Lower bounds from spin-reflection positivity for a 10-site piece of the square lattice in the Hubbard model

The sites, with one orbital each, lie on a square grid:

 1   2   3
 4   5   6   7   8
             9  10

The 12 nearest-neighbour bonds are 1–2–3, 4–5–6–7–8, 9–10, 1–4, 2–5, 3–6, 7–9 and 8–10. The Hamiltonian is H = −t Σ hᵢⱼ + U Σ nᵢ↑nᵢ↓, where hᵢⱼ = Σσ (c†ᵢσ cⱼσ + h.c.) hops along a bond. Here t = 1 and U = 8, so energies are in units of t.

E(M) is the lowest energy of this finite lattice model with 10 electrons and Sᶻ = M, that is, with total spin at least M. We certify these energies and the spin gap.

Bounds are rounded outwards (lower ones down, upper ones up), unless marked ≈. Differences and percentages come from the printed numbers, and errors marked < are rounded up.

Sites 1, 3, 5, 7 and 10 form one sublattice, against five in the other, and we start from half the difference, M = 0. Exchange particles and holes for the down spins, with a sign on one sublattice. A state becomes a 252×252 matrix W, indexed by the occupations a of five up electrons and b of five down holes. H acts as L(W) = TW + WT + D∘W, where T is the spinless hopping, ∘ multiplies entries, and D(a, b) = 40 − 8a·b. The cross term is minus a Gram matrix.

Replacing a Hermitian W by |W| can't raise that term and changes no other, so some lowest state has W₀ ⪰ 0 (Lieb). If W ≻ 0 and L(W) ⪰ eW, then E(0) tr(W₀W) = tr(W₀L(W)) ≥ e tr(W₀W). This matrix form of Barta's bound needs only 252×252 factorizations for 63,504 amplitudes. The one-electron levels are ±2.536, ±2.038, ±1.076, ±0.509 and 0 (twice). W = 1 has L(W) = 2T, so the lowest five give e ≈ 2×(−6.159) = −12.318. The best determinant found gives −2.88711 and a converged Lanczos vector −3.67261. Errors below are measured from the latter, as shares of the correlation energy between the two, 0.78550.

The matrix exp(−βT) is a projected spin-density-wave state, and multiplying its entries by exp(−gD), a Gutzwiller factor, keeps it positive. With tr W² = 1 and δ = 10⁻⁷ added to the diagonal, the largest e and the Rayleigh quotient bracket E(0) (a dash is below −100):

β | g = 0 | g = 0.05 | g = 0.1 | g = 0.2 | g = 0.3
0.1 | [−8.1, −2.0] | [−9.4, −1.5] | [−10.3, −1.0] | [−11.4, −0.5] | [−11.9, −0.2]
0.2 | [−5.1, −3.04] | [−7.0, −2.5] | [−8.5, −1.9] | [−10.5, −0.9] | [−11.5, −0.4]
0.3 | [−13.4, −3.06] | [−5.1, −3.09] | [−7.0, −2.5] | [−9.6, −1.3] | [−11.1, −0.6]
0.5 | [−54, −1.6] | [−11.1, −3.16] | [−4.9, −3.22] | [−8.3, −2.0] | [−10.3, −1.0]
1 | [–, 2.2] | [−32, −1.5] | [−9.0, −3.16] | [−6.8, −2.79] | [−9.3, −1.5]
2 | [–, 5.0] | [−47, 0.4] | [−18, −2.2] | [−8.5, −2.93] | [−9.6, −1.7]

The best lower bound here, at β = 0.5 and g = 0.1, errs by 156%, and the best upper bound, at the same point, by 58%. Lanczos vectors grown from W = 1 needn't be positive, so δ is tuned for their lower bounds.

steps | least eigenvalue of W | δ | E(0) ≥ | error | E(0) ≤ | error
4 | 0.005 | 0.03 | −5.26 | 202% | −3.208 | 59%
8 | −0.02 | 0.1 | −6.60 | 373% | −3.521 | 19%
12 | −0.01 | 0.03 | −7.58 | 497% | −3.635 | 4.8%
16 | −3×10⁻⁴ | 0.01 | −6.84 | 403% | −3.6666 | 0.77%
24 | −2×10⁻⁴ | 0.003 | −5.76 | 266% | −3.67254 | 0.0089%
32 | −5×10⁻⁵ | 10⁻⁴ | −4.32 | 82% | −3.67261 | <0.002%

After 116 Lanczos steps, W's eigenvalues begin 0.396, 0.396, 0.284, 0.284 and 0.180. With δ = 10⁻⁹ it proves −3.67263 ≤ E(0) ≤ −3.67261, in 0.4 s. Other sectors go the same way.

M | size of W | free electrons | E(M) ≥ | E(M) ≤ | E(M) − E(M − 1)
0 | 252 | −12.318 | −3.6727 | −3.6726 | –
1 | 210 | −12.318 | −3.4492 | −3.4490 | [0.2234, 0.2237]
2 | 120 | −11.300 | −3.0415 | −3.0414 | [0.4075, 0.4078]
3 | 45 | −9.148 | −2.3678 | −2.3677 | [0.6736, 0.6738]
4 | 10 | −5.072 | −1.3038 | −1.3037 | [1.0639, 1.0641]
5 | 1 | 0.000 | 0.0000 | 0.0000 | [1.3037, 1.3038]

So the ground state is a singlet, and the lowest state of higher spin is 0.2234 to 0.2237 above it, against 0.000 for free electrons.